A sum of squares for a compass model in a field on an infinite zigzag ladder

Each site has a spin ½ with Pauli matrices X, Y, Z, and a string is a product of these. H is the sum of h over all shifts of the site numbers by multiples of 2. Enclose the ground-state energy per cell, e₀, for
  (a) h = 2Y₁Y₂ + Z₁Z₃ + X₂X₃ + 2Z₂Z₄ − 2Z₁ − Z₂
  (b) h = Y₁Y₂ + Z₁Z₃ + X₂X₃ + Z₂Z₄ − X₁ − X₂

Bounds are rounded outwards (lower ones down, upper ones up). Unless stated otherwise, percentages come from the rounded numbers as printed.

(a) Giving each term its own lowest eigenvalue, e₀ ≥ −9. The aim is to write the energy as a constant plus squares A†A, whose means cannot be negative. H is unchanged by shifts. Average the ground state over them, and write ≃ between operators that then have equal means. In A†A, two strings with real coefficients leave a cross term only if they commute, and a relative factor i reverses that. Take
  A₁ = 9 + 3Y₃Y₄ + 3X₄X₅ + 6Z₄Z₆ + 3Y₅Y₆ − 2Z₆ − iY₂X₃ − iY₃X₄ + iY₄X₅
    A₁†A₁ = 151 + 54Y₃Y₄ + 54X₄X₅ + 108Z₄Z₆ + 54Y₅Y₆ − 36Z₆ + 18Y₃Y₄Y₅Y₆ − 6Y₂Z₃Y₄ − 36Z₄ + 6Y₄Z₅Y₆ − 2Y₂X₃Y₄X₅ ≃ 151 + 108Y₁Y₂ + 54X₂X₃ + 108Z₂Z₄ − 72Z₂ + 18Y₁Y₂Y₃Y₄ − 2Y₂X₃Y₄X₅
  A₂ = 1 + 3Y₃Y₄ − Y₅Y₆ + Z₅ + 2iZ₂Y₃X₄ − iX₂Z₃Y₄
    A₂†A₂ = 17 + 6Y₃Y₄ − 2Y₅Y₆ + 2Z₅ − 6Y₃Y₄Y₅Y₆ + 6Y₃Y₄Z₅ + 12Z₂Z₄ + 6X₂X₃ ≃ 17 + 4Y₁Y₂ + 2Z₁ − 6Y₁Y₂Y₃Y₄ + 6Y₁Y₂Z₃ + 12Z₂Z₄ + 6X₂X₃
  A₃ = 3 + 3Z₁Z₃ − 3Z₁ − 3Z₃ + iX₁Y₂ − iX₁Y₂Z₃
    A₃†A₃ = 38 + 36Z₁Z₃ − 36Z₁ − 38Z₃ − 12Y₁Y₂Z₃ + 12Y₁Y₂ ≃ 38 + 36Z₁Z₃ − 74Z₁ − 12Y₁Y₂Z₃ + 12Y₁Y₂
Let W = A₁†A₁ + 3A₂†A₂ + 2A₃†A₃, and compare it with the energy term by term:
operator | coefficient in W | in 72h
Y₁Y₂ | 108 + 3·4 + 2·12 = 144 | 144
Z₁Z₃ | 2·36 = 72 | 72
X₂X₃ | 54 + 3·6 = 72 | 72
Z₂Z₄ | 108 + 3·12 = 144 | 144
Z₁ | 3·2 + 2·(−74) = −142 | −144
Z₂ | −72 | −72
Y₁Y₂Y₃Y₄ | 18 + 3·(−6) = 0 | 0
Y₂X₃Y₄X₅ | −2 | 0
Y₁Y₂Z₃ | 3·6 + 2·(−12) = −6 | 0
1 | 151 + 3·17 + 2·38 = 278 | 0
So 72h ≃ W − 278 − 2Z₁ + 2Y₂X₃Y₄X₅ + 6Y₁Y₂Z₃. As ⟨W⟩ ≥ 0 and no string's mean exceeds 1 in size, e₀ ≥ (−278 − 2 − 2 − 6)/72 = −4.

For an upper bound, take these blocks side by side (unnormalized, with Z = 1 on ↑), repeated every four sites:
  7|↑↑⟩ + |↓↓⟩ on sites 1 and 2, with ⟨X₁⟩ = ⟨X₂⟩ = 0, ⟨Z₁⟩ = ⟨Z₂⟩ = 24/25, ⟨Y₁Y₂⟩ = −7/25
  2|↑↑⟩ + 3|↑↓⟩ − |↓↑⟩ + 6|↓↓⟩ on sites 3 and 4, with ⟨X₃⟩ = 16/25, ⟨Z₃⟩ = −12/25, ⟨X₄⟩ = 0, ⟨Z₄⟩ = −4/5, ⟨Y₃Y₄⟩ = −3/5
A term's mean is the product of its parts' means in the blocks. The terms of h and of its shift by 2 give e₀ ≤ [2·(−7/25) + (24/25)·(−12/25) + 2·(24/25)·(−4/5) − 2·(24/25) − 24/25 + 2·(−3/5) + (−12/25)·(24/25) + 2·(−4/5)·(24/25) − 2·(−12/25) + 4/5]/2 = −3.4368.

Hence −4 ≤ e₀ ≤ −3.4368, a gap of 16% of the trial energy's depth below the spectrum's mean (at 0). A ring of 12 sites gives −3.623 (uncertified). Of the unrounded lower bound's slack in that ring, in shares rounded to add up, the squares in turn hold 41%, 34%, 3%, and the leftover terms 22%.

(b) Term by term, e₀ ≥ −6. Average as before. Take
  A₁ = 2Z₁Z₃ − 2Z₃Z₅ + iZ₃Y₅
    A₁†A₁ = 9 − 8Z₁Z₅ − 4X₅ ≃ 9 − 8Z₁Z₅ − 4X₁
  A₂ = 8 + 4Z₂Z₄ + 3Y₃Y₄ + 3X₄X₅ + 2Z₄Z₆ − 4X₄
    A₂² = 118 + 64Z₂Z₄ + 48Y₃Y₄ + 48X₄X₅ + 32Z₄Z₆ − 64X₄ + 16Z₂Z₆ − 24X₅ ≃ 118 + 96Z₂Z₄ + 48Y₁Y₂ + 48X₂X₃ − 64X₂ + 16Z₂Z₆ − 24X₁
  A₃ = 3 − 2X₂ − 6X₃ + 2iZ₁Y₃ − 2iZ₃Y₄ + 3iY₃Z₅
    A₃†A₃ = 66 − 12X₂ − 36X₃ + 24X₂X₃ + 24Z₁Z₃ + 24Y₃Y₄ + 36Z₃Z₅ + 12Z₁Z₅ ≃ 66 − 12X₂ − 36X₁ + 24X₂X₃ + 60Z₁Z₃ + 24Y₁Y₂ + 12Z₁Z₅
  A₄ = 8Z₂ + 4Z₄ − 2Z₆ − 4iY₂ − 3iY₁X₂ + 3iY₂X₃
    A₄†A₄ = 118 + 64Z₂Z₄ − 32Z₂Z₆ − 64X₂ + 48Y₁Y₂ + 48X₂X₃ − 16Z₄Z₆ − 24X₃ ≃ 118 + 48Z₂Z₄ − 32Z₂Z₆ − 64X₂ + 48Y₁Y₂ + 48X₂X₃ − 24X₁
Let W = 6A₁†A₁ + 2A₂² + 4A₃†A₃ + A₄†A₄:
operator | in W | in 240h
Y₁Y₂ | 2·48 + 4·24 + 48 = 240 | 240
Z₁Z₃ | 4·60 = 240 | 240
X₂X₃ | 2·48 + 4·24 + 48 = 240 | 240
Z₂Z₄ | 2·96 + 48 = 240 | 240
X₁ | 6·(−4) + 2·(−24) + 4·(−36) − 24 = −240 | −240
X₂ | 2·(−64) + 4·(−12) − 64 = −240 | −240
Z₁Z₅ | 6·(−8) + 4·12 = 0 | 0
Z₂Z₆ | 2·16 − 32 = 0 | 0
1 | 6·9 + 2·118 + 4·66 + 118 = 672 | 0
So 240h ≃ W − 672. As ⟨W⟩ ≥ 0, e₀ ≥ −14/5 = −2.8.

For an upper bound, take these blocks side by side, repeated every four sites:
  |↑↑↑⟩ − |↑↓↑⟩ + 7|↓↑↑⟩ + |↓↑↓⟩ + |↓↓↑⟩ − |↓↓↓⟩ on sites 1, 2 and 3, with ⟨X₁⟩ = ⟨X₃⟩ = 2/9, ⟨Z₁⟩ = −25/27, ⟨X₂⟩ = 5/27, ⟨Z₂⟩ = 8/9, ⟨Y₃⟩ = 0, ⟨Z₃⟩ = 25/27, ⟨Y₁Y₂⟩ = −8/27, ⟨Z₁Z₃⟩ = −23/27, ⟨X₂X₃⟩ = −2/9
  |↑⟩ + 5|↓⟩ on site 4, with ⟨X₄⟩ = 5/13, ⟨Y₄⟩ = 0, ⟨Z₄⟩ = −12/13
The terms of h and of its shift by 2 give e₀ ≤ [−8/27 − 23/27 − 2/9 + (8/9)·(−12/13) − 2/9 − 5/27 + (25/27)·(−25/27) + (5/13)·(2/9) + (−12/13)·(8/9) − 2/9 − 5/13]/2 ≤ −2.3987.

Hence −2.8 ≤ e₀ ≤ −2.3987, a gap of 17% of the trial energy's depth below the spectrum's mean (at 0). A ring of 12 sites gives −2.575. The squares hold 18%, 34%, 29%, 19%.